A moment bootstrap for the Hubbard model on the Lieb ladder at n = 1

Spin-½ electrons move on an infinite one-dimensional lattice with sites A, B, C, D and E in each cell. Each cell's bonds, with the far end's cell offset in brackets, are of two types:
  α: A–C, B–D, C–A(1), D–B(1)
  β: A–E, B–E
Coordination numbers are 3 for A and B, and 2 for C, D and E.

  H = −Σ_bonds t T_ij + Σ_sites (U/2) q_i²,

with T_ij = Σ_σ (c†_iσ c_jσ + h.c.) and q_i = n_i − 1. Here t = 1 and U = 6. There is n = 1 electron per site, and e is the ground-state energy per site. Which families of operators raise the lower bound on e most?

Bounds on e are rounded outwards (lower ones down, upper ones up). Gaps and percentages come from the rounded bounds.

For any operators O_a, the matrix ⟨O_a† O_b⟩ is positive semidefinite. The expectation values (moments) of a ground state averaged over the symmetries of H, particle–hole included, obey this. So the least energy of all symmetric moments that do, and that have the given density, is a lower bound, which a sum of squares certifies. Sites are named by position, so B1 is site B of cell 1. The equations of motion
  [c↑(A1), H] = −[c↑(C0) + c↑(C1) + c↑(E1)] + 6(n↓(A1) − ½) c↑(A1),
  [c↑(C0), H] = −[c↑(A0) + c↑(A1)] + 6(n↓(C0) − ½) c↑(C0),
  [c↑(E0), H] = −[c↑(A0) + c↑(B0)] + 6(n↓(E0) − ½) c↑(E0)
suggest which O to try.

Positive density matrices on single bonds, kept throughout, give e ≥ −1.3302. At that optimum the amplitudes g = ⟨c†_i↑ c_j↑⟩ around site A have Σg² = 3 × 0.424² ≈ 0.539, above Pauli's limit ⟨n↑⟩(1 − ⟨n↑⟩) = 0.500 × 0.500 ≈ 0.250. Operators are taken from windows: those of radius 0 to 3, counted in bonds, around the sites A0 C0 hold 2, 5, 9 and 15 sites. Taking as O every c_i and c†_i in the largest window gives −1.0714. That optimum has Σg² = 3 × 0.2745² ≈ 0.226. The site is empty, spin up, spin down or doubly occupied with probabilities 0.041, 0.459, 0.459 and 0.041, for which Cauchy–Schwarz allows 0.459(√0.041 + √0.041)² ≈ 0.075, so no state has these moments. Adding b_iσ = (2n_i,−σ − 1)c_iσ gives −0.6070. With windows of radius 0, 1, 2 and 3 this bound is −1.3302, −0.6784, −0.6125 and −0.6070.

Upper bounds come from trial states. Uncorrelated sites, filled at random so as to minimize just the on-site terms, have energy 0. A Hartree–Fock state (local spins up to 0.45, a net spin of 0.10 per site) gives e ≤ −0.3836. Matrix-product states of bond dimension 16, 40 and 100 give e ≤ −0.4560, −0.4614 and −0.4626, the last with Sᶻ = 1/2 per cell. A gap is the distance from a lower bound to −0.4626, relative to the energy 0.4626 gained over the uncorrelated sites.

Each round now tries every remaining family and keeps the best. One-site operators fill the window of radius 3, and the others that of radius 2, which has 8 bonds. Here a pair i, j is a bond; a triple i, j, k is any three connected sites; l is two bonds from i; S is the spin. Adjoints and all spin components are included. The 3-site ρ is the density matrix of the sites A0 B0 E0, A0 C0 E0, A0 C0 A1 and C0 A1 C1. A ground state also has ⟨[H, O]⟩ = 0, which is tried for number-conserving O of low degree whose equation needs no new moments. Trials above a size limit were skipped. Each entry is the rise of the rounded lower bound, in percent of the distance 0.1444 from −0.6070 to the upper bound, and 0 stands for anything under 0.05.
family | new moments at first | round 1 | round 2 | round 3 | round 4 | round 5 | round 6
{n_i, n_i², S_i, c†_i c_j} | 173 | 0 | 0 | 0 | 0.6 | 0.8 | 0.5
{c_i c_i, c_i c_j} | 58 | 0 | 0 | 0 | 0.8 | 0.9 | kept
q_i c_j | 98 | 18.1 | 0.8 | 0.6 | not tried | not tried | not tried
S_i c_j | 118 | 61.2 | kept | kept | kept | kept | kept
c†_i c_j c_j | 97 | 4.6 | 0.6 | 0.4 | not tried | not tried | not tried
S_i S_j | 44 | 0 | 0 | 0 | 0 | 0 | 0
c†_i c_j c_k | 648 | 11.2 | 5.7 | 2.6 | kept | kept | kept
c†_i c_l | 87 | 0 | 0 | 0 | 0 | 0 | 0
q_i c_l | 141 | 1.5 | 0.3 | 0.1 | not tried | not tried | not tried
S_i c_l | 183 | 18.7 | 7.3 | kept | kept | kept | kept
S_i S_l | 61 | 0 | 0 | 0 | 0 | 0 | 0
3-site ρ | 116 | 15.2 | 4.4 | 0.1 | 0.7 | 0.8 | 0.6
⟨[H, O]⟩ = 0 | 0 | 0 | 0 | 0.4 | 1.0 | kept | kept
Once c†_i c_j c_k is in, the gain from {c_i c_i, c_i c_j} grows from 0% to 0.8%. Once c†_i c_j c_k is in, the gain from ⟨[H, O]⟩ = 0 grows from 0.4% to 1.0%. Most of what q_i c_j offered in round 1 is also supplied by S_i c_j.

In the ladder each row adds to those above it. The last columns are some uncertified means at one optimum. Sums and limits use their unrounded values.
added | moments | largest matrix | seconds for this solve alone | lower bound | gap | q_i² on A and B | T_ij on α | T_ij on β | S_i·S_j on α | S_i·S_j on β | Σg² | its Cauchy–Schwarz limit
bonds only | 15 | 4 | <0.1 | −1.3302 | 188% | 0.235 | 1.696 | 1.696 | −0.574 | −0.574 | 0.539 | 0.180
c_i | 24 | 15 | <0.1 | −1.0714 | 132% | 0.082 | 1.098 | 1.098 | −0.688 | −0.688 | 0.226 | 0.075
b_i | 53 | 30 | <0.1 | −0.6070 | 31% | 0.158 | 0.823 | 0.819 | −0.506 | −0.502 | 0.127 | 0.133
S_i c_j | 171 | 46 | <0.1 | −0.5186 | 12% | 0.159 | 0.768 | 0.768 | −0.321 | −0.315 | 0.111 | 0.134
S_i c_l | 438 | 64 | 0.2 | −0.5080 | 9.8% | 0.161 | 0.755 | 0.761 | −0.305 | −0.308 | 0.107 | 0.135
c†_i c_j c_k | 1452 | 118 | 2 | −0.5042 | 9.0% | 0.159 | 0.749 | 0.758 | −0.306 | −0.313 | 0.106 | 0.134
⟨[H, O]⟩ = 0 | 1452 | 118 | 3 | −0.5027 | 8.7% | 0.159 | 0.747 | 0.740 | −0.310 | −0.311 | 0.104 | 0.134
{c_i c_i, c_i c_j} | 1482 | 118 | 3 | −0.5014 | 8.4% | 0.163 | 0.752 | 0.752 | −0.308 | −0.311 | 0.106 | 0.136
3-site ρ | 1539 | 118 | 3 | −0.5005 | 8.2% | 0.163 | 0.752 | 0.751 | −0.309 | −0.310 | 0.106 | 0.136
A spin with three neighbours has Σ_j S_i·S_j ≥ −1.25. In the row 'b_i', site A holds a spin with probability 0.842, which allows −1.053, yet the sum is −1.513. The later rows respect this to 0.01 at that site.

From the bound −0.5005 after round 6, leaving out c_i costs 0.0542; S_i c_j costs 0.0399; b_i costs 0.0234; c†_i c_j c_k costs 0.0062; S_i c_l costs 0.0029; ⟨[H, O]⟩ = 0 costs 0.0018; {c_i c_i, c_i c_j} costs 0.0010; 3-site ρ costs 0.0009.

The gap 0.0379 of the best bound splits among the terms of H by the difference of their uncertified means:
term | coefficient per site | mean in the bound | in the best trial state | part of the gap
q_i² on A and B | 1.2 | 0.163 | 0.152 | −0.013
q_i² on C and D | 1.2 | 0.115 | 0.109 | −0.007
q_i² on E | 0.6 | 0.114 | 0.109 | −0.003
T_ij on α bonds | −0.8 | 0.752 | 0.701 | 0.041
T_ij on β bonds | −0.4 | 0.751 | 0.702 | 0.020

Result: −0.5005 ≤ e ≤ −0.4626, a gap of 8.2%. The best mean-field energy found, −0.3836, is too high by 0.0790 to 0.1169.